Smearing bounds for a quantum plasma of two species

Point charges Z fill space on a rigid background of charge density −3/(4πr_s³), with Coulomb forces, in Hartree units. We bound the ground-state energy per particle, ε, at r_s = 0.06, 0.4, 1 and 10.

Species | Fixed share | Z | Mass | Statistics
A | 0.1 | 3 | 1 | Bose
B | 0.9 | 5 | 4 | Fermi, four flavours

Bounds are rounded outwards (lower ones down, upper ones up) unless marked ≈, and each species' trial energy is rounded up. Gaps come from the printed numbers.

Following Lieb and Narnhofer, smear each charge over a radius R, with a share Q(y) of it within yR. By Newton's theorem that lowers the repulsion, and with the self-energies Z²α/R added the electrostatic energy is positive. Here α = (1 + ∫₀¹Q²/y² dy)/2. The background costs ZβR²/(2r_s³) more, with β = ∫₀¹y² dQ. The best R = r_s∛(Zα/β) bounds the potential energy by −cZ^(5/3)/r_s, where c = (3/2)∛(α²β).

(a) The density ∝ y³(1 + y)(1 − y⁶) has Q = (182/163)y⁶ + (156/163)y⁷ − (91/163)y¹² − (84/163)y¹³, so Q²/y² = (33124/26569)y¹⁰ + (56784/26569)y¹¹ + (24336/26569)y¹² − (33124/26569)y¹⁶ − (58968/26569)y¹⁷ − (26208/26569)y¹⁸ + (8281/26569)y²² + (15288/26569)y²³ + (7056/26569)y²⁴. Then 2α = 1 + 33124/292259 + 4732/26569 + 1872/26569 − 33124/451673 − 3276/26569 − 26208/504811 + 8281/611087 + 637/26569 + 7056/664225 = 63045630739/54279802775, and β = 273/326 + 364/489 − 78/163 − 364/815 = 3211/4890. So ∛(α/β) = 0.9599 and c ≤ 0.9076.

(b) The density ∝ (1 + 2y²)(1 − y³)/y² has Q = (12/13)y + (8/13)y³ − (3/13)y⁴ − (4/13)y⁶, so Q²/y² = 144/169 + (192/169)y² − (72/169)y³ + (64/169)y⁴ − (144/169)y⁵ + (9/169)y⁶ − (64/169)y⁷ + (24/169)y⁸ + (16/169)y¹⁰. Then 2α = 1 + 144/169 + 64/169 − 18/169 + 64/845 − 24/169 + 9/1183 − 8/169 + 8/507 + 16/1859 = 398714/195195, and β = 4/13 + 24/65 − 2/13 − 3/13 = 19/65. So ∛(α/β) = 1.517 and c ≤ 1.0096.

(c) The density ∝ y²(1 + 3y³)(1 − y⁴) has Q = (72/77)y⁵ + (135/77)y⁸ − (40/77)y⁹ − (90/77)y¹², so Q²/y² = (5184/5929)y⁸ + (19440/5929)y¹¹ − (5760/5929)y¹² + (18225/5929)y¹⁴ − (2160/539)y¹⁵ + (1600/5929)y¹⁶ − (24300/5929)y¹⁸ + (7200/5929)y¹⁹ + (8100/5929)y²². Then 2α = 1 + 576/5929 + 1620/5929 − 5760/77077 + 1215/5929 − 135/539 + 1600/100793 − 24300/112651 + 360/5929 + 8100/136367 = 670173615/572605033, and β = 360/539 + 108/77 − 360/847 − 540/539 = 3816/5929. So ∛(α/β) = 0.9688 and c ≤ 0.9061.

The uniform ball has α = β = 3/5 and c = 9/10, the best of these. Here ⟨Z^(5/3)⟩ = 0.1 × 6.24025 + 0.9 × 14.6201 = 13.7821, which one radius for all would raise to ∛(⟨Z²⟩²⟨Z⟩) = ∛(23.4² × 4.8) = 13.8004. Ideal Fermi seas bound the kinetic energy by (0.9 × 0.0570073)/r_s² ≈ 0.0513066/r_s². From above, fermions take the best of a Fermi sea, a polarized one and a polarized determinant of Gaussians on a bcc lattice while bosons take a Bogoliubov state or a bcc crystal of Gaussians. The species are either mixed but independent, or apart in neutral domains, and the table has each one's energy per particle.

r_s | 0.06 | 0.4 | 1 | 10
ε ≥, uniform balls of one radius | −192.8 | −30.74 | −12.37 | −1.242
ε ≥, (a) | −194.3 | −30.96 | −12.46 | −1.251
ε ≥, (b) | −217.7 | −34.47 | −13.87 | −1.391
ε ≥, (c) | −193.9 | −30.90 | −12.44 | −1.249
ε ≥, uniform balls with R ∝ ∛Z | −192.5 | −30.69 | −12.36 | −1.240
A mixed | −12.9 (Bogoliubov) | −2.97 (crystal) | −1.56 (crystal) | −0.201 (crystal)
B mixed | −104.1 (crystal) | −25.62 (crystal) | −11.19 (crystal) | −1.230 (crystal)
ε ≤, mixed | −94.9 | −23.35 | −10.22 | −1.127
A apart | −29.6 (Bogoliubov) | −5.22 (Bogoliubov) | −2.99 (crystal) | −0.476 (crystal)
B apart | −105.1 (crystal) | −26.11 (crystal) | −11.41 (crystal) | −1.256 (crystal)
ε ≤, apart | −97.5 | −24.02 | −10.56 | −1.178
best gap/(0.9⟨Z^(5/3)⟩/r_s) | 46% | 22% | 15% | 5.0%